Ten strictly correlated electrons in a Gaussian dot

In the continuous plane, ten electrons have a density ρ ∝ exp(−r²). Pairs at distance d repel with w = 1/d − 1/√(d² + 4). V is the least mean repulsion of any plan, a joint distribution of the 10 positions with density ρ.

Bounds on V are rounded outwards (lower ones down, upper ones up), and percentages come from the printed numbers unless stated otherwise.

A first bound uses only ∫r²ρ = 10·1 = 10. As Σ_{i<j} d² = 10Σ|r_i|² − |Σr_i|², the mean d² of the 45 pairs is at most (2/9)·10 ≈ 2.22, and since w is falling and convex in d², V is at least 45 times w at that d²: V ≥ 12.1.

Upper bounds. The mean number N(r) within r is 1, 2, … at r = 0.325, 0.472, 0.597, 0.715, 0.833, 0.957, 1.10, 1.27, 1.52. Cut ρ into 2000 thin annuli of equal weight, deal them into 200 equally likely configurations, optimize each one's angles and rotate it at random. Placing electrons at N(r) = t, 1 + t, 2 + t, … for 0 < t < 1 gives V ≤ 21.3332, the zigzag t, 2 − t, 2 + t, 4 − t, 4 + t, … gives 21.2019, and annealing the deal gives 21.1528 (10 s).

Lower bounds. Suppose w ≥ g = u(r) + u(r′) + Σ_{l≤L} K_l(r, r′) cos lθ at all radii and mutual angles θ, where each kernel K_l is positive semidefinite. Summed over all pairs and self-pairs, its term is a sum of squared multipole moments, which average at least those of ρ (zero for l > 0). So V ≥ 9∫ρu + ½∬ρρK₀ − ½Σ∫ρK_l(r, r). A semidefinite program finds g in 18 radial splines, and interval arithmetic checks it everywhere, lowering it slightly where needed. Gaps to the best plan are relative to its repulsion:
L | unknowns | V ≥ | gap | time | g at r = r′ = 0.83
0 | 171 | 12.2277 | 42% | 4 s | 0.218
1 | 342 | 18.0854 | 15% | 7 s | 0.415 + 0.290 cos θ
2 | 513 | 20.2238 | 4.4% | 7 s | 0.546 + 0.473 cos θ + 0.145 cos 2θ
3 | 684 | 20.9445 | 0.98% | 8 s | 0.632 + 0.606 cos θ + 0.239 cos 2θ + 0.073 cos 3θ
4 | 855 | 21.1129 | 0.19% | 10 s | 0.678 + 0.674 cos θ + 0.295 cos 2θ + 0.110 cos 3θ + 0.028 cos 4θ
6 | 1197 | 21.1252 | 0.13% | 14 s | 0.694 + 0.700 cos θ + 0.317 cos 2θ + 0.127 cos 3θ + 0.039 cos 4θ + 0.007 cos 5θ
8 | 1539 | 21.1265 | 0.12% | 19 s | 0.694 + 0.700 cos θ + 0.316 cos 2θ + 0.127 cos 3θ + 0.039 cos 4θ + 0.007 cos 5θ + 0.001 cos 8θ
Terms of g under 0.0005 in size are left out.

So 21.1265 ≤ V ≤ 21.1528. What follows is uncertified. In the best plan, multipole fluctuations account for 3% of the unrounded gap (l = 0), 13% (l = 1), 17% (l = 2), 6% (l = 3), 2% (l = 4) and 3% (l = 5). The rest is any other l, w − g on the plan's pairs, and discretization.

The bound's derivative approximates the Kantorovich potential v = δV/δρ; a trap −v would balance the repulsion. The last three columns are averages over the best plan, for an electron at r and for the count within r:
r | N(r) | ρ | v − v(2) | outward force | distance to nearest neighbour | count's variance
0.14 | 0.19 | 3.1 | 6.69 | 1.3 | 0.62 | 0.16
0.25 | 0.61 | 3.0 | 6.44 | 2.5 | 0.62 | 0.24
0.41 | 1.55 | 2.7 | 5.88 | 4.0 | 0.61 | 0.25
0.54 | 2.53 | 2.4 | 5.30 | 4.7 | 0.63 | 0.36
0.66 | 3.53 | 2.1 | 4.69 | 5.2 | 0.64 | 0.25
0.77 | 4.47 | 1.8 | 4.10 | 5.5 | 0.66 | 0.58
0.89 | 5.47 | 1.4 | 3.46 | 5.2 | 0.69 | 0.42
1 | 6.32 | 1.2 | 2.92 | 4.8 | 0.74 | 0.33
1.2 | 7.63 | 0.75 | 2.04 | 3.9 | 0.84 | 0.44
1.4 | 8.59 | 0.45 | 1.33 | 3.2 | 0.93 | 0.24
1.7 | 9.44 | 0.18 | 0.542 | 2.2 | 1.1 | 0.25
2 | 9.82 | 0.058 | 0 | 1.5 | 1.3 | 0.15

How closely the rounded series for g follow w at r = r′ = 0.83 (rounded and not yet lowered, they can slightly exceed it):
θ | w | L = 1 | L = 2 | L = 4 | L = 8
15° | 4.118 | 0.695 | 1.128 | 1.676 | 1.754
30° | 1.839 | 0.666 | 1.028 | 1.395 | 1.432
45° | 1.098 | 0.620 | 0.880 | 1.049 | 1.056
60° | 0.743 | 0.560 | 0.710 | 0.744 | 0.743
75° | 0.543 | 0.490 | 0.543 | 0.533 | 0.537
90° | 0.421 | 0.415 | 0.401 | 0.411 | 0.418
105° | 0.342 | 0.340 | 0.298 | 0.340 | 0.341
120° | 0.290 | 0.270 | 0.237 | 0.290 | 0.290
150° | 0.234 | 0.164 | 0.209 | 0.228 | 0.232
180° | 0.218 | 0.125 | 0.218 | 0.217 | 0.216

Each program's dual is a relaxed pair distribution. In any plan 10 + 2⟨Σ_{i<j} cos lθ⟩ is a mean square, but these distributions need to keep it nonnegative only for l ≤ L:
l | L = 1 | L = 2 | L = 4 | L = 8 | plan
1 | 0.6 | 0.1 | 0.3 | 0.3 | 0.3
2 | −74 | 1.7 | 0.3 | 0.3 | 0.2
3 | 35 | −62 | 4 | 3 | 1.7
4 | 82 | 44 | 4 | 5 | 5
5 | −27 | 12 | −13 | 1.1 | 2.5
6 | −44 | 57 | 58 | 32 | 37

Some of the plan's configurations, as radii and angles from the outermost, with their repulsion before rounding:
1.5 at 0°, 1.4 at 138°, 1.2 at 283°, 1.2 at 212°, 0.75 at 38°, 0.73 at 97°, 0.63 at 328°, 0.58 at 168°, 0.52 at 250°, 0.10 at 57°: repulsion 21.2
1.7 at 0°, 1.4 at 149°, 1.2 at 285°, 1.1 at 219°, 0.84 at 44°, 0.77 at 102°, 0.65 at 336°, 0.53 at 171°, 0.45 at 259°, 0.18 at 54°: repulsion 21.2
1.8 at 0°, 1.3 at 157°, 1.2 at 288°, 1.0 at 224°, 0.91 at 48°, 0.79 at 107°, 0.68 at 342°, 0.50 at 174°, 0.41 at 267°, 0.23 at 56°: repulsion 21.2
1.9 at 0°, 1.3 at 166°, 1.1 at 292°, 0.97 at 53°, 0.95 at 229°, 0.82 at 112°, 0.69 at 349°, 0.47 at 176°, 0.38 at 275°, 0.27 at 61°: repulsion 21.1
1.7 at 0°, 1.5 at 180°, 0.98 at 300°, 0.98 at 59°, 0.93 at 239°, 0.93 at 121°, 0.62 at 0°, 0.55 at 180°, 0.31 at 275°, 0.30 at 84°: repulsion 21.2